Boundary terms in a cluster bound for the Hubbard model on a chain with triangles, hexagons and four sites per cell at n = 1

Spin-½ electrons move on an infinite one-dimensional lattice with sites A, B, C and D in each cell. Each cell's bonds, with the far end's cell offset in brackets, are of five types:
  α: A–D, A–D(1)
  β: B–C
  γ: B–D
  δ: C–C(1)
  ζ: D–D(1)
Coordination numbers are 2 for A and B, 3 for C, and 5 for D.

  H = −Σ_bonds t T_ij + Σ_sites U d_i,

with T_ij = Σ_σ (c†_iσ c_jσ + h.c.), n_i = n_i↑ + n_i↓ and d_i = n_i↑ n_i↓. Here t = 1 and U = 16. There is n = 1 electron per site, and e is the ground-state energy per site.

Take the cluster A0 B0 C0 D0 C1 D1, with sites numbered 1 to 6 in that order. Sites are named by position, so B1 is site B of cell 1. Which equalities between the means of equivalent operators raise its lower bound on e most, starting from equal weights?

Bounds are rounded outwards (lower ones down, upper ones up). Gaps and percentages come from the printed numbers.

Averaging a ground state over the lattice's symmetries keeps its energy and gives equivalent terms equal means. So if a cluster operator h has the same total coefficient, for each type of term, as one cell of H − μ Σ n_i, then 4e − 4μ = ⟨h⟩, which is at least the lowest level λ of h over all sectors of particle number and Sᶻ. Each bound has its own best μ, and a cluster's means refer to a mixture of the lowest states of h with the right density. The cluster has the bonds α 14 16, β 23, γ 24, δ 35, ζ 46. Equal weights give
  h = −(T_14 + T_16 + T_23 + T_24 + T_35 + T_46) + 16(d_1 + d_2) + 8(d_3 + d_4 + d_5 + d_6) − μ[(n_1 + n_2) + 0.5(n_3 + n_4 + n_5 + n_6)],
and e ≥ −0.3634 at μ ≈ 7.71. The largest sector has 400 states. Some of the means that should agree are (uncertified)
  T_14 0.057, T_16 0.589;
  n_4 1.009, n_6 0.990.

Upper bounds come from trial states. Uncorrelated sites, filled at random so as to minimize just the on-site terms, have energy 0. A Hartree–Fock state (local spins up to 0.49, a net spin of 0.09 per site) gives e ≤ −0.1621. Matrix-product states of bond dimension 16, 40 and 100 give e ≤ −0.1933, −0.1995 and −0.2010. A gap is the distance from a lower bound to −0.2010, relative to the energy 0.2010 gained over the uncorrelated sites.

If operators F and G are equivalent in the lattice, a multiple of F − G may be added to h, and the best one forces ⟨F⟩ = ⟨G⟩. We write S_i for the spin at i, X_ij = Σ_σ (c†_iσ c_jσ + h.c.) n_i,−σ, Y_ij = Σ_σ (c†_iσ c_jσ + h.c.)(n_i,−σ − n_j,−σ)² and S_ij = ½ c†_i σ c_j + h.c. (σ being the Pauli matrices). For the five types of operator whose means disagree most, among simple ones on up to three orbitals, imposing just the most violated relation gives
  n_6 S_1·S_4 − n_4 S_1·S_6, with mean 0.814: e ≥ −0.3494;
  n_5 S_1·S_4 − n_3 S_1·S_6, with mean 0.815: e ≥ −0.3494;
  n_3 S_1·S_4 − n_5 S_1·S_6, with mean 0.814: e ≥ −0.3494;
  S_1·S_4 − S_1·S_6, with mean 0.814: e ≥ −0.3494;
  n_4 T_16 − n_6 T_14, with mean 0.596: e ≥ −0.3500.
Each step below makes such trials and keeps the best, reoptimizing all coefficients. An arrow is a translation, and ~ another symmetry.
step | F | G | their sites | ⟨F⟩, ⟨G⟩ before | both after | lower bound | its rise as a share of the starting gap
1 | n_6 S_1·S_4 | n_4 S_1·S_6 | D1 A0 D0 ~ D0 A0 D1 | 0.165, −0.649 | −0.136 | −0.3494 | 8.6%
2 | S_5·S_34 | S_3·S_56 | C1 C0 D0 ~ C0 C1 D1 | 0.043, 0.002 | 0.021 | −0.3487 | 0.4%
3 | S_6·S_34 | S_4·S_56 | D1 C0 D0 ~ D0 C1 D1 | 0.026, −0.005 | 0.010 | −0.3480 | 0.4%
4 | n_5 S_3·S_6 | n_3 S_4·S_5 | C1 C0 D1 ~ C0 D0 C1 | −0.069, −0.116 | −0.094 | −0.3477 | 0.2%
5 | S_1·S_34 | S_1·S_56 | A0 C0 D0 ~ A0 C1 D1 | 0.011, −0.014 | −0.002 | −0.3471 | 0.4%
6 | X_43 | X_65 | D0 C0 → D1 C1 | 0.009, −0.007 | 0.001 | −0.3469 | 0.1%
7 | T_56 | T_34 | C1 D1 → C0 D0 | 0.015, −0.012 | 0.002 | −0.3444 | 1.5%
8 | n_3 T_15 | n_5 T_13 | C0 A0 C1 ~ C1 A0 C0 | 0.015, −0.019 | −0.001 | −0.3441 | 0.2%
9 | n_6 S_1·S_5 | n_4 S_1·S_3 | D1 A0 C1 ~ D0 A0 C0 | 0.047, −0.032 | 0.003 | −0.3440 | 0.1%
10 | Y_45 | Y_36 | D0 C1 ~ C0 D1 | −0.006, −0.026 | −0.016 | −0.3439 | 0.1%
11 | X_34 | X_56 | C0 D0 → C1 D1 | 0.011, −0.004 | 0.007 | −0.3407 | 2.0%
12 | n_6 T_34 | n_4 T_56 | D1 C0 D0 ~ D0 C1 D1 | 0.007, −0.001 | 0.003 | −0.3395 | 0.7%

At step 12 the largest mismatch, 0.014 between S_5·S_13 and S_3·S_15, would have gained 0.0002, against 0.0012 for the one kept. Steps 1, 2, 3, 4, 5, 6, 7, 8, 9, 10, 11 and 12 bring in operators that h did not contain. Rounded to three decimals, the final certificate, at μ = 6.895, adds to h
  0.056(n_6 S_1·S_4 − n_4 S_1·S_6) + 0.273(S_5·S_34 − S_3·S_56) + 0.154(S_6·S_34 − S_4·S_56) + 0.026(n_5 S_3·S_6 − n_3 S_4·S_5) + 0.059(S_1·S_34 − S_1·S_56) + 2.423(X_43 − X_65) + 3.515(T_56 − T_34) + 0.143(n_3 T_15 − n_5 T_13) + 0.01(n_6 S_1·S_5 − n_4 S_1·S_3) − 0.289(Y_45 − Y_36) + 2.292(X_34 − X_56) + 1.17(n_6 T_34 − n_4 T_56).
With 0, 1, 2, … electrons the lowest levels are about 0.00, −8.68, −16.33, −22.68, −28.10, −28.938, −28.938, −27.61, −25.77, −19.03, −11.24, −1.61, 8.84. The proved minimum gives e ≥ [−28.9381 + 6.895 × 4]/4 ≥ −0.3396. A separate certificate, not shown, has less rounded coefficients, and its own minimum over all particle numbers gives −0.3395.

Optimizing the weights of H's terms imposes 5 relations and gives −0.3308. Whole families, with P_ij = c†_i↑ c†_i↓ c_j↓ c_j↑ + h.c. and R_kij = c†_k↑ c†_k↓ (c_i↓ c_j↑ + c_j↓ c_i↑) + h.c., add to that:
family | more relations | lower bound | share of that gap closed
+ n_i d_j | 10 | −0.3293 | 1.2%
+ S_k·S_ij | 14 | −0.3296 | 0.9%
+ n_i n_j | 4 | −0.3297 | 0.8%
+ n_k n_i n_j | 4 | −0.3298 | 0.8%
+ d_k S_i·S_j | 14 | −0.3299 | 0.7%
+ X_ij | 10 | −0.3300 | 0.6%
+ Y_ij | 4 | −0.3302 | 0.5%
+ n_k S_i·S_j | 14 | −0.3302 | 0.5%
+ S_i·S_j | 4 | −0.3303 | 0.4%
+ d_k T_ij | 14 | −0.3305 | 0.2%
+ P_ij | 4 | −0.3305 | 0.2%
+ R_kij | 14 | −0.3306 | 0.2%
+ n_k T_ij | 14 | −0.3307 | 0.1%
+ the families on up to two orbitals together | 43 | −0.3284 | 1.8%
+ the families on up to three orbitals together | 131 | −0.3278 | 2.3%
The first eight families' largest mismatches at the optimized weights are n_4 d_1 0.007 against n_6 d_1 0.005; S_1·S_34 0.002 against S_1·S_56 −0.031; n_3 n_4 0.996 against n_5 n_6 0.993; n_1 n_3 n_4 0.992 against n_1 n_5 n_6 0.986; d_3 S_1·S_6 −0.002 against d_5 S_1·S_4 −0.004; X_43 0.003 against X_65 −0.014; Y_36 −0.015 against Y_45 −0.024; n_3 S_1·S_6 −0.073 against n_5 S_1·S_4 −0.120.
The families T_ij and d_i d_j, with seven relations in all, gain next to nothing alone and have no row. The last row took 19 s from a warm start, and the twelve chosen relations reach 67% of its gain over their starting point.

The gap 0.1268 of the best bound splits among the terms of H by the difference of their uncertified means:
term | coefficient per site | mean in the bound | in the best trial state | part of the gap
d_i on A | 4 | 0.0102 | 0.0079 | −0.009
d_i on B | 4 | 0.0086 | 0.0101 | 0.006
d_i on C | 4 | 0.0285 | 0.0135 | −0.060
d_i on D | 4 | 0.0288 | 0.0177 | −0.044
T_ij on α bonds | −0.5 | 0.2239 | 0.2614 | −0.019
T_ij on β bonds | −0.25 | 0.2244 | 0.3425 | −0.030
T_ij on γ bonds | −0.25 | 0.3103 | 0.3008 | 0.002
T_ij on δ bonds | −0.25 | 0.8532 | 0.2666 | 0.147
T_ij on ζ bonds | −0.25 | 0.6934 | 0.1568 | 0.134

Result: −0.3278 ≤ e ≤ −0.2010, a gap of 63%. The lower bound comes from adding the families on up to three orbitals together, by a separate certificate that is not shown. The best mean-field energy found, −0.1621, is too high by 0.0389 to 0.1657.